TM gap above band 1 of a rectangular photonic crystal of round rods, with plane group p2mm

Light in the plane of an infinite crystal obeys −∇²E = (2πν)² εE, for the field perpendicular to the plane, where ν is 1 over the vacuum wavelength. The cell is spanned by perpendicular vectors of lengths 1 and 1.5. With centres in fractional coordinates, ε = 16 in a disc of radius 0.24 centred at (0, 1/2); and ε = 1 elsewhere. Bound max ν₁(k) and min ν₂(k) over the Brillouin zone.

Bounds, including that on |k|, are rounded outwards (lower ones down, upper ones up). So are the percentages that bound gap/midgap, which come from the printed bounds on ν.

Wave vectors are listed in the reciprocal basis, so exp(2πi G·r) is periodic for integers G = (h, j), and |G|² = h² + (4/9)j². The discs fill f = π×0.24²/1.5 ≈ 0.12064 of the cell. So ε has mean 2.810 and Fourier coefficients 15 × f F S, where F = 2J₁(x)/x at x = 2π|G| × radius, and S is the mean of exp(−2πi G·r) over the centres. These are the first few, with each entry calculated from unrounded values:

G | G² | x | F | S | coefficient
(0, 1) | 4/9 | 1.01 | 0.879 | −1 | −1.590
(1, 0) | 1 | 1.51 | 0.741 | 1 | 1.342
(1, 1) | 13/9 | 1.81 | 0.642 | −1 | −1.162
(0, 2) | 16/9 | 2.01 | 0.573 | 1 | 1.037
(1, 2) | 25/9 | 2.51 | 0.393 | 1 | 0.711
(2, 0) | 4 | 3.02 | 0.221 | 1 | 0.400
(0, 3) | 4 | 3.02 | 0.221 | −1 | −0.400

Write [g] for a function's matrix in the kept plane waves. Ritz's method, with [ε], gives upper bounds. By Cauchy–Schwarz, multiplication by a positive g is at least the operator that is [1/g]⁻¹ on those waves and 0 on the rest. Apply that to g = c − ε, with a constant c > 16. The omitted waves then decouple and see ε = c. So replacing [ε] by c − [1/g]⁻¹ gives lower bounds, so long as each omitted wave has |k + G|² ≥ cν².

For example, at k = (0, 1/2) keep the two waves with |k + G|² = 1/9, the next having 1. The better standing wave puts 0.1206 + 0.1060 of its square in the discs, so ν₁² ≤ (1/9)/(0.2266×16 + 0.7734×1), or ν₁ ≤ 0.159. For ν = 0.142, c ≈ 49.59, and the replacement's larger eigenvalue is c − 1/(0.2266×0.029771 + 0.7734×0.020580) ≈ 5.465, at most |k|²/ν² ≈ 5.510. So ν₁ ≥ 0.142 there.

Symmetry and time reversal leave 1/4 of the zone, a quadrilateral with corners Γ = (0, 0), Y = (0, 1/2), X = (1/2, 0) and S = (1/2, 1/2). There |k| ≤ 0.601, so c = (least omitted |G| − 0.601)²/0.41², rounded down, serves up to ν = 0.41. Where a coarse search puts the edges:

waves | next G² | c | ν₁ at S | ν₂ at Y | time
15 | 4 | 11.6 | ≤ 0.212, no lower bound | ≤ 0.292, no lower bound | 2 ms
47 | 97/9 | 42.7 | [0.2051, 0.2089] | [0.2811, 0.2860] | 5 ms
133 | 256/9 | 133 | [0.20807, 0.20865] | [0.28487, 0.28564] | 22 ms
349 | 676/9 | 387 | [0.20850, 0.20862] | [0.28541, 0.28558] | 0.2 s

With 349 waves, the symmetry points and corners have:

k | vacuum ν² | ν₁ | ν₂
Γ | 0, 4/9 (×2) | [0.000, 0.001] | [0.383, 0.384]
Y | 1/9 (×2) | [0.148, 0.149] | [0.285, 0.286]
X | 1/4 (×2) | [0.201, 0.202] | [0.344, 0.345]
S | 13/36 (×4) | [0.208, 0.209] | [0.358, 0.360]

The quadratic form is convex in k. So on a triangle, the top Ritz value in the centre's lowest state is greatest at a corner, and bounds ν₁ from above. Five triangles give ν₁ ≤ 0.2461:

corners | its ν there
Γ, Y, (1/4, 1/4) | 0.0397, 0.1808, 0.1646
Γ, (1/4, 0), (1/4, 1/4) | 0.0302, 0.1400, 0.1670
(1/4, 0), X, (1/4, 1/4) | 0.1448, 0.2310, 0.1600
(1/4, 1/4), Y, S | 0.1688, 0.1580, 0.2461
(1/4, 1/4), X, S | 0.1819, 0.2127, 0.2286

For ν₂, take the lower-bound form, replace it by its tangent in k at the centre, and add a large penalty, of rank one, on its own lowest state there. The least eigenvalue is then at most ν₂², and concave in k, so it's least at a corner. Five triangles give ν₂ ≥ 0.2280:

corners | its ν there
Γ, Y, (1/4, 1/4) | 0.3624, 0.2280, 0.3408
Γ, X, (1/4, 1/4) | 0.3220, 0.2924, 0.3499
(1/4, 1/4), Y, (1/4, 1/2) | 0.3432, 0.2450, 0.3285
(1/4, 1/4), (1/4, 1/2), S | 0.3370, 0.3302, 0.3401
(1/4, 1/4), X, S | 0.3336, 0.3248, 0.3436

Now bisect the worst cell repeatedly, each half keeping its parent's bound if that is better.

triangles | max ν₁ ≤ | min ν₂ ≥ | gap/midgap ≥ | time
2 + 2 | 0.2834 | 0.2050 | not proved | 0.1 s
5 + 5 | 0.2461 | 0.2280 | not proved | 0.5 s
20 + 20 | 0.2117 | 0.2851 | 29.5% | 2.0 s
80 + 80 | 0.2087 | 0.2854 | 31.0% | 7.3 s

So 0.2087 < ν < 0.2854 has no TM mode. Conversely ν₁ ≥ 0.2085 at S and ν₂ ≤ 0.28558 at Y, which encloses both edges and limits the ratio to 31.3%. Before rounding, the cutoff's uncertainty in those two levels makes up nearly all of the enclosures' combined width. Those two Ritz states hold 96% and 40% of their electric energy where ε = 16.

TE modes fill this gap: band 1 runs from 0 at Γ to above 0.37 at S.

With 147 waves and other sizes:

radius | max ν₁ | min ν₂
0.21 | [0.223, 0.225] | [0.303, 0.304]
0.23 | [0.212, 0.214] | [0.291, 0.293]
0.25 | [0.203, 0.205] | [0.277, 0.279]
0.27 | [0.195, 0.196] | [0.263, 0.265]

Raising ε anywhere lowers every frequency, so 0.225 < ν < 0.263 stays free of TM modes even if each radius errs independently by up to 0.03.